Sturmian bounds for H₁₀⁹⁺ as a piece of the honeycomb lattice

Nuclei 1–10, each of charge 1, are fixed in the xy plane at (0,1), (1,2), (3,0), (3,2), (4,1), (6,1), (7,0), (7,2), (9,0) and (10,1), with x in units of 0.3 and y in units of 0.3√3. An electron in ℝ³, at distances r₁, …, r₁₀ from them, has H = −½Δ − 1/r₁ − … − 1/r₁₀ in atomic units. We enclose its ground energy E.

Bounds are rounded outwards (lower ones down, upper ones up), and the ratios Mv/v up for E's lower bound and down for its upper one. Gaps and percentages of −E come from the printed bounds.

The point group C₂h makes the sites within {1,10}, {2,9}, {3,8}, {4,7} and {5,6} equivalent. The table gives the distances Rᵢⱼ, the potential of the other charges Zⱼ, and ⟨H⟩ (rounded up) in each nucleus's own 1s orbital. Distances, overlaps and matrices are shown rounded, but used unrounded.
site | to 1,10 | to 2,9 | to 3,8 | to 4,7 | to 5,6 | Σ Zⱼ/Rᵢⱼ | 1s energy
1 | 3 | 0.6, 2.75 | 1.04, 2.16 | 1.04, 2.16 | 1.2, 1.8 | 6.60 | −5.55
2 | 0.6, 2.75 | 2.62 | 1.2, 1.8 | 0.6, 2.08 | 1.04, 1.59 | 7.54 | −5.87
3 | 1.04, 2.16 | 1.2, 1.8 | 1.59 | 1.04, 1.2 | 0.6, 1.04 | 7.87 | −6.36
4 | 1.04, 2.16 | 0.6, 2.08 | 1.04, 1.2 | 1.59 | 0.6, 1.04 | 8.63 | −6.50
5 | 1.2, 1.8 | 1.04, 1.59 | 0.6, 1.04 | 0.6, 1.04 | 0.6 | 9.91 | −6.98
Site 5 gives E ≤ −6.98, and merging all 10 units of charge gives E ≥ −50.

In the inner product of −½Δ + k²/2, k/rᵢ = Σₙ Pᵢₙ/n, where Pᵢₙ projects on the n² Sturmians of shell n about site i (hydrogen orbitals, all with exponent k). So H ≥ −k²/2 exactly when K = Σ ZᵢPᵢₙ/n is at most k (Birman–Schwinger). Past shell N, replacing 1/n by 1/(N+1) raises K and gives a lower bound on E, while replacing it by 0 gives an upper bound. As Σₙ Pᵢₙ = 1, either leaves a finite matrix.

For N = 1, K ≤ 5 + ½Σ ZᵢPᵢ₁, and that sum's nonzero eigenvalues are those of Mᵢⱼ = S(Rᵢⱼ)Zⱼ, with the overlap S(R) = (1+kR)e^(−kR). For a positive v, the top one lies between the least and greatest (Mv)ᵢ/vᵢ (Collatz–Wielandt). At k = 5.8, S(0.6) = 0.138, S(1.04) = 0.017, S(1.2) = 0.0076, S(1.59) = 0.0010 and the rest are under 0.0005. Here are M, with its columns summed over equivalent sites, and a v:
M | 1,10 | 2,9 | 3,8 | 4,7 | 5,6 | v | Mv/v
1 | 1.000 | 0.138 | 0.017 | 0.017 | 0.008 | 1 | 1.180
2 | 0.138 | 1.000 | 0.008 | 0.138 | 0.018 | 1 | 1.302
3 | 0.017 | 0.008 | 1.001 | 0.025 | 0.155 | 1 | 1.206
4 | 0.017 | 0.138 | 0.025 | 1.001 | 0.155 | 1 | 1.336
5 | 0.008 | 0.018 | 0.155 | 0.155 | 1.138 | 1 | 1.474
So K ≤ 5 + 1.474/2 ≤ 5.8, and E ≥ −16.82.
For the upper bound, K ≥ Σ ZᵢPᵢ₁. At k = 2.75, S(0.6) = 0.509, S(1.04) = 0.221, S(1.2) = 0.159, S(1.59) = 0.068, S(1.8) = 0.042, S(2.08) = 0.022, S(2.16) = 0.018, S(2.62) = 0.0062, S(2.75) = 0.0045 and S(3) = 0.0024. Here are M, with its columns summed over equivalent sites, and a v:
M | 1,10 | 2,9 | 3,8 | 4,7 | 5,6 | v | Mv/v
1 | 1.002 | 0.513 | 0.240 | 0.240 | 0.201 | 4 | 2.874
2 | 0.513 | 1.006 | 0.201 | 0.531 | 0.290 | 5 | 2.922
3 | 0.240 | 0.201 | 1.068 | 0.380 | 0.730 | 6 | 2.933
4 | 0.240 | 0.531 | 0.380 | 1.068 | 0.730 | 7 | 2.849
5 | 0.201 | 0.290 | 0.730 | 0.730 | 1.509 | 9 | 2.813
So K reaches 2.813 ≥ 2.75, and E ≤ −3.78125.

More shells, with k tuned, give these bounds in interval arithmetic. Only functions invariant under C₂h are needed, as the ground state is positive.
N | functions | tail 10/(N+1) | lower | upper | gap/(−E) | time
1 | 5 | 5 | −16.2 | −3.9 | 132% | 70 ms
2 | 20 | 10/3 | −10.9 | −6.1 | 52% | 40 ms
3 | 50 | 5/2 | −9.74 | −7.73 | 22% | 50 ms
4 | 100 | 2 | −9.45 | −8.64 | 8.7% | 60 ms
6 | 280 | 10/7 | −9.35 | −9.23 | 1.3% | 0.1 s
8 | 600 | 10/9 | −9.331 | −9.301 | 0.32% | 0.6 s
12 | 1820 | 10/13 | −9.3253 | −9.3186 | 0.072% | 6.2 s
From N = 8 to 12 the gap falls like N^−3.7. The upper bound passes site 5's −6.98 by N = 3. An uncertified Ritz calculation in 466 Gaussians gives −9.3226.

A cut only misprices the weight beyond it. Here, uncertified, are the N = 12 trial state's weights ⟨Pᵢₙ⟩ in percent, the Gaussians' ⟨1/rᵢ⟩ = −∂E/∂Zᵢ, and the same derivative of the N = 2 lower bound.
site | n=1 | 2 | 3 | 4 | 5 | 6 | n>6 | ⟨1/rᵢ⟩ | at N=2
1 | 1.6 | 7.9 | 20.4 | 28.1 | 22.0 | 11.3 | 8.7 | 0.716 | 1.26
2 | 3.7 | 13.4 | 25.6 | 27.6 | 17.4 | 7.2 | 5.1 | 0.836 | 1.38
3 | 12.1 | 32.4 | 34.9 | 15.0 | 3.7 | 1.0 | 0.9 | 1.20 | 1.54
4 | 15.7 | 31.9 | 31.1 | 14.8 | 4.2 | 1.2 | 1.1 | 1.26 | 1.69
5 | 40.8 | 38.8 | 15.7 | 3.6 | 0.7 | 0.1 | 0.3 | 1.78 | 2.20
So ⟨−½Δ⟩ ≈ −9.323 + 2×0.716 + 2×0.836 + 2×1.20 + 2×1.26 + 2×1.78 ≈ 2.3. Cutting only some sites from 8 shells to 2 drops the lower bound from −9.331 to −9.851 for {1,10} (5.6% of −E), −9.727 for {2,9} (4.2%), −9.464 for {4,7} (1.4%), −9.457 for {3,8} (1.4%) and −9.363 for {5,6} (0.34%).

Multiplying every length by t, at N = 8, with the nuclear repulsion U ≥ 40.54/t:
t | E | gap/(−E) | E + U at least
0.25 | [−23.539, −23.523] | 0.068% | 138
0.5 | [−15.354, −15.335] | 0.12% | 65.7
0.75 | [−11.554, −11.530] | 0.21% | 42.4
1 | [−9.331, −9.301] | 0.32% | 31.2
1.25 | [−7.863, −7.825] | 0.49% | 24.5
1.5 | [−6.816, −6.768] | 0.71% | 20.2
2 | [−5.420, −5.339] | 1.5% | 14.8
E rises with t (Lieb–Simon), so each row's lower bound holds out to the next, starting from −50 at t = 0. That keeps E + U above hydrogen's −0.5 for all t ≤ 2.